Keeping one direction of a positive remainder for a linear-plus-quadratic potential in three dimensions

(a) A particle in three dimensions has H = −∇² + V with V = r²/4 + r/2 (ħ²/2m = 1). E₀ is its lowest energy with angular momentum ℓ = 2. Compare V with a solvable potential, then improve that bound by the Cauchy–Schwarz inequality.
(b) As in (a), with ℓ = 3.

Bounds are rounded outwards (lower ones down, upper ones up). Percentages come from the rounded numbers as printed.

(a) Writing ψ = r²Yf(r), with Y a spherical harmonic, makes f a radial function in 7 dimensions, with ∇²f = f″ + 6f′/r and weight r⁶.

With the Coulomb potential V₀ = −9/r, H₀ has levels eₙ = −81/(4(n + 3)²). It has φ = e^(−3r/2) at energy e₀ = −9/4 and a gap Δ = 63/64 above it. The remainder P = V − V₀ − 19/3 is nonnegative,
  r(V − V₀ − 19/3) = r³/4 + r²/2 − 19r/3 + 9 = (r − 2)²(r/4 + 1/6) + (4/3)(r − 5/2)² ≥ 0
and dropping it gives E₀ ≥ −9/4 + 19/3 = 49/12.

Keep instead P ≥ |Pφ⟩⟨Pφ|/⟨P⟩ and H₀ ≥ e₀ + Δ(1 − |φ⟩⟨φ|). Their sum exceeds e₀ by at least the lower eigenvalue δ of a 2 × 2 matrix on the span of φ and Pφ, with trace Δ + ⟨P²⟩/⟨P⟩ and determinant Δ⟨P⟩. Averaging over the normalized φ², ⟨rⁿ⁺¹⟩/⟨rⁿ⟩ = (n + 7)/3, so ⟨1/r²⟩ = 3/10, ⟨1/r⟩ = 1/2, ⟨r⟩ = 7/3, ⟨r²⟩ = 56/9, ⟨r³⟩ = 56/3 and ⟨r⁴⟩ = 560/9. Then
  ⟨P⟩ = ⟨r²/4 + r/2 − 19/3 + 9/r⟩ = 14/9 + 7/6 − 19/3 + 9/2 = 8/9
  ⟨P²⟩ = ⟨r⁴/16 + r³/4 − 35r²/12 − 11r/6 + 442/9 − 114/r + 81/r²⟩ = 35/9 + 14/3 − 490/27 − 77/18 + 442/9 − 57 + 243/10 = 343/135
  trace = 63/64 + (343/135)/(8/9) = 3689/960 and determinant = 7/8
so E₀ ≥ 49/12 + δ = 49/12 + 3689/1920 − √((3689/1920)² − 7/8) > 4.326. From above, φ itself gives E₀ ≤ 49/12 + 8/9 = 179/36 < 4.973.

The state f = e^(−a²r²/2) has ⟨rⁿ⁺²⟩/⟨rⁿ⟩ = (n + 7)/(2a²) and ⟨r⟩ = 16/(5√π·a), and kinetic energy 7a²/2. So ⟨H⟩ = 7a²/2 + 7/(8a²) + 8/(5√π·a), which has a minimum near a = 0.769, and a = 3/4 gives E₀ ≤ 63/32 + 14/9 + 32/(15√π) < 4.728.

So 4.326 ≤ E₀ ≤ 4.728, a gap of 8.5% of the height above the bottom of the well. Numerically (uncertified) E₀ ≈ 4.7226. On the same scale the lower bounds 4.083 and 4.326 miss it by 14% and 8.4%, and the upper bounds 4.973 and 4.728 by 5.3% and 0.11%. The projection recovers 38% of what dropping P lost.

(b) Writing ψ = r³Yf(r), with Y a spherical harmonic, makes f a radial function in 9 dimensions, with ∇²f = f″ + 8f′/r and weight r⁸.

With the Coulomb potential V₀ = −12/r, H₀ has levels eₙ = −36/(n + 4)². It has φ = e^(−3r/2) at energy e₀ = −9/4 and a gap Δ = 81/100 above it. The remainder P = V − V₀ − 15/2 is nonnegative,
  r(V − V₀ − 15/2) = r³/4 + r²/2 − 15r/2 + 12 = (1/4)r(r − 3)² + 2(r − 39/16)² + 15/128 ≥ 0
and dropping it gives E₀ ≥ −9/4 + 15/2 = 21/4.

Averaging over the normalized φ², ⟨rⁿ⁺¹⟩/⟨rⁿ⟩ = (n + 9)/3, so ⟨1/r²⟩ = 9/56, ⟨1/r⟩ = 3/8, ⟨r⟩ = 3, ⟨r²⟩ = 10, ⟨r³⟩ = 110/3 and ⟨r⁴⟩ = 440/3. Then
  ⟨P⟩ = ⟨r²/4 + r/2 − 15/2 + 12/r⟩ = 5/2 + 3/2 − 15/2 + 9/2 = 1
  ⟨P²⟩ = ⟨r⁴/16 + r³/4 − 7r²/2 − 3r/2 + 273/4 − 180/r + 144/r²⟩ = 55/6 + 55/6 − 35 − 9/2 + 273/4 − 135/2 + 162/7 = 229/84
  trace = 81/100 + (229/84) = 3713/1050 and determinant = 81/100
so E₀ ≥ 21/4 + δ = 21/4 + 3713/2100 − √((3713/2100)² − 81/100) > 5.496. From above, φ itself gives E₀ ≤ 21/4 + 1 = 25/4 = 6.25.

The state f = e^(−a²r²/2) has ⟨rⁿ⁺²⟩/⟨rⁿ⟩ = (n + 9)/(2a²) and ⟨r⟩ = 128/(35√π·a), and kinetic energy 9a²/2. So ⟨H⟩ = 9a²/2 + 9/(8a²) + 64/(35√π·a), which has a minimum near a = 0.762, and a = 3/4 gives E₀ ≤ 81/32 + 2 + 256/(105√π) < 5.907.

So 5.496 ≤ E₀ ≤ 5.907, a gap of 7.0% of the height above the bottom of the well. Numerically (uncertified) E₀ ≈ 5.9037. On the same scale the lower bounds 5.250 and 5.496 miss it by 11% and 6.9%, and the upper bounds 6.250 and 5.907 by 5.9% and 0.056%. The projection recovers 38% of what dropping P lost. Temple's inequality can't use this φ and this gap, because ⟨P⟩ ≥ Δ.